Handy–Bessis bounds for a linear rotor in the potential 20 cos²θ − 12 cos³θ + 10 cos⁶θ, with M = 3

A linear rigid rotor at an angle θ to a field has H = J² + V, with V = 20 cos²θ − 12 cos³θ + 10 cos⁶θ, in units of its rotational constant. Its angular momentum about the field is M = 3, and J is not truncated. Bound the lowest level of this sector, E₀.

Bounds, including derived ones, are rounded outwards (lower ones down, upper ones up). Widths and widening factors come from the printed numbers.

Let z = cos θ, with a prime for d/dz. The lowest state has no node, so μₜ = ∫zᵗ Gψ dz, with G = (1 − z²)^(3/2), are the moments of a positive measure. For a test function Gh, (H − E)Gh = GR with
  R = (z² − 1)h″ + 8zh′ + (10z⁶ − 12z³ + 20z² + 12 − E)h.
At E = E₀, ∫GRψ dz = 0. Taking h = zᵗ gives
  10μₜ₊₆ − 12μₜ₊₃ + 20μₜ₊₂ + [(t + 3)(t + 4) − E]μₜ − t(t − 1)μₜ₋₂ = 0
With μ₀ = 1, in terms of E, μ₁, μ₂, μ₃, μ₄ and μ₅,
  μ₆ = −1.2 + 0.1E − 2μ₂ + 1.2μ₃
  μ₇ = −2μ₁ + 0.1Eμ₁ − 2μ₃ + 1.2μ₄
  μ₈ = 0.2 − 3μ₂ + 0.1Eμ₂ − 2μ₄ + 1.2μ₅
  μ₉ = −1.44 + 0.12E + 0.6μ₁ − 2.4μ₂ − 2.76μ₃ + 0.1Eμ₃ − 2μ₅

Their Hankel matrix must be positive, also when weighted by 1 − z². For instance,
  μ₄μ₆ − μ₅² = −1.2μ₄ + 0.1Eμ₄ − 2μ₂μ₄ + 1.2μ₃μ₄ − μ₅² ≥ 0
Where that fails, some h has R > 0, which the integral above forbids at E₀. At E = 11,
  h = 1
  h′ = 0
  h″ = 0
  R = 10z⁶ − 12z³ + 20z² + 1
R is positive for −1 < z < 1, with minimum 1.0 at z = 0. As h > 0 too, the local energy E + R/h exceeds E, and E₀ > 11 (Barta).
At E = 13.8,
  h = z⁴ + 0.3z³ − 2.3z² + 0.45z + 2.48
  h′ = 4z³ + 0.9z² − 4.6z + 0.45
  h″ = 12z² + 1.8z − 4.6
  R = 10z¹⁰ + 3z⁹ − 23z⁸ − 7.5z⁷ + 41.2z⁶ + 33.6z⁵ − 9.2z⁴ − 12.3z³ + 0.34z² + 0.99z + 0.136
R is positive for −1 < z < 1, with minimum 0.026 at z ≈ −0.182. Also h > 0, so E₀ > 13.8.
At E = 14.4,
  h = z² − 0.2z − 1
  h′ = 2z − 0.2
  h″ = 2
  R = 10z⁸ − 2z⁷ − 10z⁶ − 12z⁵ + 22.4z⁴ + 8z³ − 4.4z² − 1.12z + 0.4
R is positive for −1 < z < 1, with minimum 0.028 at z ≈ 0.291. Here h changes sign at z ≈ −0.905. Kept only where h < 0, so that hR < 0, the test function is a trial state of energy below E, so E₀ < 14.4.
At E = 14.2,
  h = −z⁴ − 6z³ + 40z² − 8z − 41
  h′ = −4z³ − 18z² + 80z − 8
  h″ = −12z² − 36z + 80
  R = −10z¹⁰ − 60z⁹ + 400z⁸ − 68z⁷ − 358z⁶ − 600z⁵ + 854.2z⁴ + 165.2z³ − 176z² − 10.4z + 10.2
R is positive for −1 < z < 1, with minimum 0.60 at z ≈ −0.339. Here h changes sign at z ≈ −0.874, so E₀ < 14.2.
The table has the best bounds found as more moments are used, each with an exactly checked h. Diagonalization guides the search for E. The interval's width is relative to the first excitation energy in this sector, E₁ − E₀ ≈ 11.1.

moments up to | matrix size | E₀ | width | seconds
z⁶ | 4 | [11.9, 54.3] | 3.8 | 0.06
z⁸ | 5 | [13.1, 14.28] | 0.11 | 0.04
z¹⁰ | 6 | [13.81, 14.10] | 0.026 | 0.05
z¹² | 7 | [13.891, 13.915] | 0.0022 | 0.06
z¹⁴ | 8 | [13.90754, 13.9088] | 1.1×10⁻⁴ | 0.06
z¹⁶ | 9 | [13.90781, 13.90810] | 2.6×10⁻⁵ | 0.08
z²⁰ | 11 | [13.9079755, 13.9079761] | 5.4×10⁻⁸ | 0.2

With moments up to z⁸: leaving out the matrix weighted by 1 − z² widens the interval to [11.9, 14.28], by a factor of 2.0.

Perturbation theory about the free rotor multiplies its lowest state by 1 + h₁ + h₂ + …, with
  h₁ = (3861z − 15050z² + 5148z³ − 1125z⁴ − 1650z⁶)/12870
Its partial sums, of the terms as rounded, compare with the best bounds on E₀ as follows.

order | energy term | sum | (sum − nearer bound)/(E₁ − E₀)
0 and 1 | 18454/1287 ≈ 14.3388 | 14.3388 | 0.039
2 | ≈ −0.6628 | 13.6760 | −0.021
3 | ≈ 0.3890 | 14.0650 | 0.014
4 | ≈ −0.2660 | 13.7990 | −0.0098
5 | ≈ 0.1809 | 13.9799 | 0.0065
6 | ≈ −0.1148 | 13.8651 | −0.0039

Let E* be the lowest level for M = 4. With test functions (1 − z²)² h,
  R = (z² − 1)h″ + 10zh′ + (10z⁶ − 12z³ + 20z² + 20 − E)h
  10μₜ₊₆ − 12μₜ₊₃ + 20μₜ₊₂ + [(t + 4)(t + 5) − E]μₜ − t(t − 1)μₜ₋₂ = 0
  μ₆ = −2 + 0.1E − 2μ₂ + 1.2μ₃
  μ₇ = −3μ₁ + 0.1Eμ₁ − 2μ₃ + 1.2μ₄
  μ₈ = 0.2 − 4.2μ₂ + 0.1Eμ₂ − 2μ₄ + 1.2μ₅
At E = 20.8,
  h = −z² + 2.3
  h′ = −2z
  h″ = −2
  R = −10z⁸ + 23z⁶ + 12z⁵ − 20z⁴ − 27.6z³ + 24.8z² + 0.16
R is positive for −1 < z < 1, with minimum 0.16 at z = 0. Also h > 0, so E* > 20.8.
At E = 22,
  h = z² − 0.1z − 1.1
  h′ = 2z − 0.1
  h″ = 2
  R = 10z⁸ − z⁷ − 11z⁶ − 12z⁵ + 21.2z⁴ + 11.2z³ − 2z² − 0.8z + 0.2
R is positive for −1 < z < 1, with minimum 0.076 at z ≈ 0.181. Here h < 0, so the local energy E + R/h is below E, and E* < 22.
Moments up to z²⁰ put E* in [21.6307325, 21.6307327], and E* − E₀ in [7.7227564, 7.7227572].